Completing the square for a well between two plateaus

(a) A particle on the line has H = −d²/dx² + V with V = −9 tanh⁴x + 36 tanh²x + 9 tanh x (ħ²/2m = 1). E₀ is its lowest energy. Bound E₀ from below by factorizing H, and from above by a trial state.
(b) As in (a), with V = −9 tanh⁴x + 60 tanh²x + 9 tanh x.

Bounds are rounded outwards (lower ones down, upper ones up). Gaps, and the percentages by which bounds miss, come from the rounded numbers as printed.

(a) Put t = tanh x ∈ (−1, 1), so that t′ = 1 − t² and V = −9t⁴ + 36t² + 9t, which tends to 18 on the left and 36 on the right.

For real W(x), integrating ‖ψ′ + Wψ‖² by parts gives H = A†A + U, with A = d/dx + W and U = V + W′ − W². As A†A ≥ 0, E₀ ≥ inf U, and a number lies under U if the difference can be written with no negative term.

With W = at, U = −9t⁴ + (−a² − a + 36)t² + 9t + a, and inf U is largest near a = 3.92. For W = 7t/2,
  W′ = 7/2 − 7t²/2 and W² = 49t²/4
  U = −9t⁴ + 81t²/4 + 9t + 7/2
  U − 19/8 = −9t⁴ + 81t²/4 + 9t + 9/8 = (t + 1/4)²[(t + 1)(27/2 − 9t) + 69/16] + (3/4)(t − 1/8)² ≥ 0
so E₀ ≥ 19/8 = 2.375.

With W = bt + a, U = −9t⁴ + (−b² − b + 36)t² + (9 − 2ab)t + b − a², and inf U is largest near a = 0.834 and b = 4.59. For W = 9t/2 + 3/4,
  W′ = 9/2 − 9t²/2 and W² = 81t²/4 + 27t/4 + 9/16
  U = −9t⁴ + 45t²/4 + 9t/4 + 63/16
  U − 191/50 = −9t⁴ + 45t²/4 + 9t/4 + 47/400 = (t + 1/10)²[(t + 1)(54/5 − 9t) + 207/2050] + (81/1025)(t + 59/180)² ≥ 0
so E₀ ≥ 191/50 = 3.82.

Upper bound. The mean energy of any trial state is at least E₀. Take ψ = φ = e^(−5x/6) (sech x)^(29/6), so that ψ′/φ = −29t/6 − 5/6. Averaging over the normalized φ², (n + 29/3)⟨tⁿ⁺¹⟩ = n⟨tⁿ⁻¹⟩ − (5/3)⟨tⁿ⟩, so ⟨t⟩ = −5/29, ⟨t²⟩ = 7/58 and ⟨t⁴⟩ = 134/3857. Then
  kinetic = ⟨841t²/36 + 145t/18 + 25/36⟩ = 203/72 − 25/18 + 25/36 = 17/8
  potential = ⟨−9t⁴ + 36t² + 9t⟩ = −1206/3857 + 126/29 − 45/29 = 9567/3857
and E₀ ≤ 17/8 + 9567/3857 < 4.606.

So 3.820 ≤ E₀ ≤ 4.606, a gap of 15% of the zero-point energy (5.16). Numerically (uncertified) E₀ ≈ 4.5957. On the same scale the lower bounds 2.375 and 3.820 miss it by 43% and 15%, and the upper by 0.20%. In the numerical state, and for the last W, ⟨A†A⟩ makes up 5% of E₀ − 191/50 and ⟨U − 191/50⟩ the other 95%.

(b) Put t = tanh x ∈ (−1, 1), so that t′ = 1 − t² and V = −9t⁴ + 60t² + 9t, which tends to 42 on the left and 60 on the right.

With W = at, U = −9t⁴ + (−a² − a + 60)t² + 9t + a, and inf U is largest near a = 6.03. For W = 6t,
  W′ = 6 − 6t² and W² = 36t²
  U = −9t⁴ + 18t² + 9t + 6
  U − 19/4 = −9t⁴ + 18t² + 9t + 5/4 = (t + 1/4)²[(t + 1)(27/2 − 9t) + 711/368] + (81/92)(t + 41/72)² ≥ 0
so E₀ ≥ 19/4 = 4.75.

With W = bt + a, U = −9t⁴ + (−b² − b + 60)t² + (9 − 2ab)t + b − a², and inf U is largest near a = 0.649 and b = 6.63. For W = 79t/12 + 2/3,
  W′ = 79/12 − 79t²/12 and W² = 6241t²/144 + 79t/9 + 4/9
  U = −9t⁴ + 1451t²/144 + 2t/9 + 221/36
  U − 49/8 = −9t⁴ + 1451t²/144 + 2t/9 + 1/72 = (8/9)(t + 1/8)² + 9t²(t + 1)(1 − t) + 3t²/16 ≥ 0
so E₀ ≥ 49/8 = 6.125.

Upper bound. Take ψ = φ = e^(−2x/3) sech⁷x, so that ψ′/φ = −7t − 2/3. Averaging over the normalized φ², (n + 14)⟨tⁿ⁺¹⟩ = n⟨tⁿ⁻¹⟩ − (4/3)⟨tⁿ⟩, so ⟨t⟩ = −2/21, ⟨t²⟩ = 71/945 and ⟨t⁴⟩ = 2123/144585. Then
  kinetic = ⟨49t² + 28t/3 + 4/9⟩ = 497/135 − 8/9 + 4/9 = 437/135
  potential = ⟨−9t⁴ + 60t² + 9t⟩ = −2123/16065 + 284/63 − 6/7 = 56527/16065
and E₀ ≤ 437/135 + 56527/16065 = 21706/3213 < 6.7557.

So 6.1250 ≤ E₀ ≤ 6.7557, a gap of 8.9% of the zero-point energy (7.09). Numerically (uncertified) E₀ ≈ 6.75390. On the same scale the lower bounds 4.7500 and 6.1250 miss it by 28% and 8.9%, and the upper by 0.025%. In the numerical state, and for the last W, ⟨A†A⟩ makes up 3% of E₀ − 49/8 and ⟨U − 49/8⟩ the other 97%.